A sum of squares for a Heisenberg magnet on a graph of eight sites and ten bonds

Site i has spin sᵢ and spin vector Sᵢ (ħ = 1). Enclose the lowest eigenvalue E₀ of
  H = S₁·S₂ + 2S₁·S₃ + S₂·S₄ + 2S₃·S₅ + S₃·S₆ + S₃·S₇ + 2S₄·S₆ + S₄·S₇ + S₄·S₈ + S₅·S₈, with all spins 1/2

Bounds are rounded outwards (lower ones down, upper ones up). Percentages come from the rounded numbers as printed.

The aim is to write the energy as a constant plus squares A†A, whose means cannot be negative. Write [i j] for 4Sᵢ·Sⱼ. For spins ½, [i j]² = 3 − 2[i j] and [i j][j k] + [j k][i j] = 2[i k]. H is unchanged by the site permutation (1 5)(2 8). Average the ground state over the group that this generates, and write ≃ between operators that then have equal means. Let K = 4H ≃ 2[1 2] + 4[1 3] + 2[2 4] + [3 6] + [3 7] + 2[4 6] + [4 7], and take
  A₁ = 3 + [3 5] + [3 8] + [5 8]
    A₁² = 18 + 6[3 5] + 6[3 8] + 6[5 8] ≃ 18 + 6[1 3] + 6[2 3] + 6[1 2]
  A₂ = 9 + [2 4] + 2[4 6] + [4 7] + [4 8]
    A₂² = 102 + 16[2 4] + 28[4 6] + 16[4 7] + 16[4 8] + 4[2 6] + 2[2 7] + 2[2 8] + 4[6 7] + 4[6 8] + 2[7 8] ≃ 102 + 32[2 4] + 28[4 6] + 16[4 7] + 8[2 6] + 4[2 7] + 2[2 8] + 4[6 7]
  A₃ = 4[1 6] + 4[2 6] + [3 6] + 2[5 6] + [6 8]
    A₃² = 114 − 32[1 6] + 32[1 2] + 8[1 3] + 16[1 5] + 8[1 8] − 32[2 6] + 8[2 3] + 16[2 5] + 8[2 8] − 2[3 6] + 4[3 5] + 2[3 8] − 8[5 6] + 4[5 8] − 2[6 8] ≃ 114 − 40[1 6] + 36[1 2] + 12[1 3] + 16[1 5] + 24[1 8] − 34[2 6] + 10[2 3] + 8[2 8] − 2[3 6]
  A₄ = 6 + [1 3] − [2 3] + [3 5] + [3 6] + [3 7]
    A₄² = 51 + 10[1 3] − 14[2 3] + 10[3 5] + 10[3 6] + 10[3 7] − 2[1 2] + 2[1 5] + 2[1 6] + 2[1 7] − 2[2 5] − 2[2 6] − 2[2 7] + 2[5 6] + 2[5 7] + 2[6 7] ≃ 51 + 20[1 3] − 14[2 3] + 10[3 6] + 10[3 7] − 2[1 2] + 2[1 5] + 4[1 6] + 4[1 7] − 2[1 8] − 2[2 6] − 2[2 7] + 2[6 7]
Let W = 76A₁² + 15A₂² + 2A₃² + 24A₄², and compare it with the energy term by term:
operator | coefficient in W | in 240K
[1 2] | 76·6 + 2·36 + 24·(−2) = 480 | 480
[1 3] | 76·6 + 2·12 + 24·20 = 960 | 960
[2 4] | 15·32 = 480 | 480
[3 6] | 2·(−2) + 24·10 = 236 | 240
[3 7] | 24·10 = 240 | 240
[4 6] | 15·28 = 420 | 480
[4 7] | 15·16 = 240 | 240
[2 3] | 76·6 + 2·10 + 24·(−14) = 140 | 0
[2 6] | 15·8 + 2·(−34) + 24·(−2) = 4 | 0
[2 7] | 15·4 + 24·(−2) = 12 | 0
[2 8] | 15·2 + 2·8 = 46 | 0
[6 7] | 15·4 + 24·2 = 108 | 0
[1 6] | 2·(−40) + 24·4 = 16 | 0
[1 5] | 2·16 + 24·2 = 80 | 0
[1 8] | 2·24 + 24·(−2) = 0 | 0
[1 7] | 24·4 = 96 | 0
1 | 76·18 + 15·102 + 2·114 + 24·51 = 4350 | 0
So 240K ≃ W − 4350 + 4[3 6] + 60[4 6] − 140[2 3] − 4[2 6] − 12[2 7] − 46[2 8] − 108[6 7] − 16[1 6] − 80[1 5] − 96[1 7]. As ⟨W⟩ ≥ 0 and each bracket is −3 or 1, 4E₀ ≥ (−4350 − 12 − 180 − 140 − 4 − 12 − 46 − 108 − 16 − 80 − 96)/240 = −1261/60 ≥ −21.0167.

For an upper bound, take 4a + 4b + 3c + 2d, where a = (1,2)(3,5)(4,6)(7,8), b = (1,3)(2,7)(4,6)(5,8), c = (1,2)(3,7)(4,6)(5,8), d = (1,2)(3,6)(4,7)(5,8) are products of singlets (↑↓ − ↓↑)/√2. Between two of them, Sᵢ·Sⱼ is −3/4 or 3/4 times the overlap if their bonds link i to j in an odd or even number of steps, and otherwise 0. So
  ⟨a|H|a⟩ = (3/4)(−1 − 2 − 2) = −15/4
  ⟨a|b⟩ = 1/4, ⟨a|H|b⟩ = (3/16)(−1 − 2 − 2 − 1 − 2 − 1) = −27/16
  ⟨a|c⟩ = 1/2, ⟨a|H|c⟩ = (3/8)(−1 − 2 − 1 − 2 − 1) = −21/8
  ⟨a|d⟩ = 1/4, ⟨a|H|d⟩ = (3/16)(−1 − 2 − 1 − 1 − 2 − 1 + 1 − 1) = −3/2
  ⟨b|H|b⟩ = (3/4)(−2 − 2 − 1) = −15/4
  ⟨b|c⟩ = 1/2, ⟨b|H|c⟩ = (3/8)(−1 − 2 − 1 − 2 − 1) = −21/8
  ⟨b|d⟩ = 1/4, ⟨b|H|d⟩ = (3/16)(−1 − 2 + 1 − 1 − 1 − 2 − 1 − 1) = −3/2
  ⟨c|H|c⟩ = (3/4)(−1 − 1 − 2 − 1) = −15/4
  ⟨c|d⟩ = 1/2, ⟨c|H|d⟩ = (3/8)(−1 − 1 − 1 − 2 − 1 − 1) = −21/8
  ⟨d|H|d⟩ = (3/4)(−1 − 1 − 1 − 1) = −3
and ⟨H⟩ = [16·(−15/4) + 32·(−27/16) + 24·(−21/8) + 16·(−3/2) + 16·(−15/4) + 24·(−21/8) + 16·(−3/2) + 9·(−15/4) + 12·(−21/8) + 4·(−3)]/[16 + 32·(1/4) + 24·(1/2) + 16·(1/4) + 16 + 24·(1/2) + 16·(1/4) + 9 + 12·(1/2) + 4] = −243/52 ≤ −4.6730.

Hence −5.2542 ≤ E₀ ≤ −4.6730, a gap of 12% of the trial energy's depth below the spectrum's mean (at 0). Numerically (uncertified) E₀ ≈ −4.7488, so the lower bound has 87% of the slack.